⁶³Cu in the p3/2–f5/2–p1/2 shell model with a contact force, spin 1/2

⁶³Cu is modelled as one proton and six neutrons outside an inert ⁵⁶Ni core, in the finite basis of the orbits 1p3/2, 0f5/2 and 1p1/2 at ε = 0, 0.8 and 1.1 MeV. They interact only through the contact force −C b³ δ(r₁ − r₂), for oscillator orbitals of length b, with C = 80 MeV. Bound E, the lowest of the 147 levels with spin I = 1/2.

Bounds are rounded outwards (lower ones down, upper ones up). Gaps come from the printed numbers.

Diagonal elements of the interaction V, in MeV:
p3/2–p3/2, J = 0…3: −2.88, −1.73, −0.58, −1.73
p3/2–f5/2, J = 1…4: −1.97, −0.78, −0.41, −0.78 (T = 0) and 0, −0.19, 0, −0.63 (T = 1)
p3/2–p1/2, J = 1, 2: −2.88, −1.73 (T = 0) and 0, −1.15 (T = 1)
f5/2–f5/2, J = 0…5: −2.92, −1.58, −0.67, −0.89, −0.28, −1.39
f5/2–p1/2, J = 2, 3: −0.44, −1.10 (T = 0) and −0.66, 0 (T = 1)
p1/2–p1/2, J = 0, 1: −1.44, −1.44
Between J = 0 pairs in p3/2, f5/2, p1/2, V ≈ [−2.88, −1.34, −2.04; −1.34, −2.92, −0.95; −2.04, −0.95, −1.44].

Average over all determinants of protons (p3/2)¹, neutrons (p3/2)⁴ (f5/2)². Pair counts times means of the unrounded V, isospin 0 then 1, are 2.5·(−1.729) + 7.5·(−0.960) for p3/2–p3/2, 1·(−0.821) + 9·(−0.274) for p3/2–f5/2 and 1·(−0.584) for f5/2–f5/2. With Σε = 1.6, this centroid, taken without regard to spin, is −13.79.

H is the sum over 21 pairs of V + (ε₁ + ε₂)/6, whose lowest eigenvalues, with their (J, T), are at least −5.246 (0, 1), −4.435 (1, 0), −2.474 (1, 0) and −1.843 (2, 1). So E ≥ 21·(−5.246) ≥ −110.17. By Sasaki's bound one pair state holds at most (7 − 1)/2 = 3 pairs, so filling the multiplets gives E ≥ 9·(−5.246) + 9·(−4.435) + 3·(−2.474) ≥ −94.56.

Minimizing ⟨H⟩ over two-body density matrices that obey necessary conditions gives a lower bound. Coupled to good angular momentum, the matrix has 63 entries, with ⟨I²⟩ = 3/4 and ⟨T²⟩ ≥ 35/4. D, Q and G require ⟨O†O⟩ ≥ 0 for O = aa, a†a† and a†a, and T1 and T2 require ⟨O†O + OO†⟩ ≥ 0 for a†a†a† and a†a†a, in blocks labelled by the rank and isospin of O. Where a row's optimum clearly violates a block not yet imposed, one is named. The last row gives up isospin averaging, to fix exactly Z = 1 valence proton.
conditions | blocks, largest size | E ≥ | gap | violated eigenvalue | time
D | 10, 5 | −79.59 | 897% | G(1, 0): −2.6 | 40 ms
DQ | 20, 5 | −79.59 | 897% | G(1, 0): −2.5 | 60 ms
DG | 22, 8 | −27.93 | 114% | T2(3/2, 1/2): −0.17 | 0.1 s
DQG | 32, 8 | −27.93 | 114% | T2(3/2, 1/2): −0.17 | 0.1 s
+T1 | 45, 22 | −27.84 | 113% | T2(3/2, 1/2): −0.13 | 0.2 s
+T2 | 60, 66 | −25.84 | 83% | – | 1 s
+sharp Z | 64, 130 | −21.92 | 23% | – | 31 s
From above, diagonalization (1,469 states, 0.1 s) gives −20.39. So −21.92 ≤ E ≤ −20.39 MeV, with the lower bound from the +sharp Z row, whose own certificate isn't printed. Gaps to that upper bound are shares of 6.60 MeV, the trial state's gain below the centroid.

In the trial state, the DQG certificate's squares make up its gap of 7.54 MeV (D 51%, G 49%). Of its 12 G blocks, these matter most. Listed, from unrounded values, are the lowest eigenvalue at the DQ optimum, the MeV lost if the block is dropped, its squares' value in the trial state, and the main transitions in its leading square.
block | eigenvalue | loss | value | transitions
(1, 0) | −2.50 | 14 | 2.81 | 35% p1/2→p3/2, 23% f5/2→f5/2, 21% p3/2→p3/2
(3, 0) | −1.55 | 2.0 | 0.22 | 75% f5/2→f5/2, 13% f5/2→p1/2, 8% f5/2→p3/2
(2, 0) | −1.97 | 1.4 | 0.59 | 39% f5/2→p1/2, 34% f5/2→p3/2, 19% p1/2→f5/2
(4, 0) | −0.41 | 0.083 | 0.06 | 80% f5/2→p3/2, 20% p3/2→f5/2

The orbits' occupations (uncertified), and the number of pairs in the fullest J = 0 isotriplet:
optimum | p3/2 | f5/2 | p1/2 | pairs
DQ | 2.96 | 2.04 | 2.00 | 15.09
DQG | 3.83 | 1.86 | 1.32 | 2.13
+T1 | 3.44 | 2.31 | 1.25 | 2.17
+T2 | 3.91 | 1.78 | 1.31 | 2.11
diagonalization | 3.35 | 1.48 | 2.18 | 1.68

The lowest level of each of these spins, with the same H, has these two lower bounds and upper bound:
I | DQG | +T2, proton number fixed exactly | E ≤
1/2 | −27.93 | −21.92 | −20.39
3/2 | −27.79 | −21.81 | −21.24
5/2 | −27.41 | −21.37 | −18.07
7/2 | −26.82 | −20.57 | −17.94
9/2 | −26.00 | −19.41 | −17.21
11/2 | −24.81 | −17.78 | −16.75
13/2 | −23.29 | −15.67 | −14.29
These figures can't order I = 1/2 or 5/2 against I = 3/2. Above the I = 3/2 level, I = 7/2 lies at 0.67 to 3.87, I = 9/2 lies at 1.83 to 4.60 and I = 11/2 lies at 3.46 to 5.06 MeV, and I = 13/2 lies above it too.